Temple and Schur bounds for Fe₃ as a sulfide-bridged linear trimer

Site 1 is Fe³⁺ (s = 5/2); sites 2, 3 are Fe²⁺ (s = 2). H = Σ J Sᵢ·Sⱼ over 3 bonds (model values, cm⁻¹):
J = 200 on 1–2
J = 100 on 1–3
J = 80 on 2–3
Bound E(S), the lowest energy of total spin S, and find the ground state's spin.

Bounds are rounded outwards (lower ones down, upper ones up), and the terms of Schur's sum are rounded up. Errors and differences come from the printed numbers.

With S(…) summing spins, H is H₀ = 200 S₁·S₂ + 100 S(1,2)·S₃ plus V = −20 S₂·S₃. If S(1,2) has spin a, H₀ has Kambe's levels ε = 50 a(a+1) + 50 S(S+1) − 1775. Also −20 S₂·S₃ ≥ −20×2×2 = −80.

By Weyl, a sector's nth level is at least its nth ε − 80; ρ is this bound for n = 2. Its first Kambe state has ⟨H⟩ = η ≥ E, where each bond of V adds J × projection factors × the dot product of the groups it joins. V's squared elements w to other states follow from 6j symbols, and only nonzero ones are listed. Temple gives E ≥ η − Σw/(ρ − η) if η < ρ. The Schur complement gives E ≥ L if L < ρ and Σ w/(ε − 80 − L) ≤ η − L.

S = 3/2, 4 multiplets: a = 1/2 at ε = −1550, 3/2 at −1400, 5/2 at −1150, 7/2 at −800.
  η = −1550 − 20×(−4/3)×(−3/2) = −1590, and ρ = −1480.
  To a = 3/2 at −1400: w = 20²×7 = 2800
  Temple: E ≥ −1590 − 2800/110 ≥ −1615.5.
  Schur: L = −1611.4 works, as 2800/131.4 ≤ 21.31 ≤ 21.4.

S = 1/2, 2 multiplets: a = 3/2 at ε = −1550, 5/2 at −1300.
  η = −1550 − 20×(2/15)×(−9/2) = −1538, and ρ = −1380.
  To a = 5/2 at −1300: w = 20²×36/25 = 576
  Temple: E ≥ −1538 − 576/158 ≥ −1541.7.
  Schur: L = −1541.6 works, as 576/161.6 ≤ 3.57 ≤ 3.6.

Diagonalization certifies −1603.5013 ≤ E(3/2) ≤ −1603.5012. Errors from that upper end, relative to η − E ≈ −1590 + 1603.5012 = 13.5012, with Schur and Ritz keeping the lowest Kambe states exactly:
  Weyl: ≥ −1630 (196%)
  Temple: ≥ −1615.5 (89%)
  1 state: ≥ −1611.4 (59%), ≤ −1590 (100%)
  2 states: ≥ −1603.581 (0.59%), ≤ −1603.25 (1.9%)
  3 states: ≥ −1603.5014 (<0.01%), ≤ −1603.5007 (<0.01%)
Second-order perturbation theory, −1590 − 2800/150 ≈ −1608.7, is too low by 39% of η − E.

For other spins Weyl gives E(5/2) ≥ −1380 from a = 1/2, E(7/2) ≥ −880 from a = 3/2, E(9/2) ≥ −180 from a = 5/2, and no less for the rest. So S = 3/2 is lowest, by between −1541.6 + 1603.5012 = 61.9012 and −1538 + 1603.5013 = 65.5013 cm⁻¹.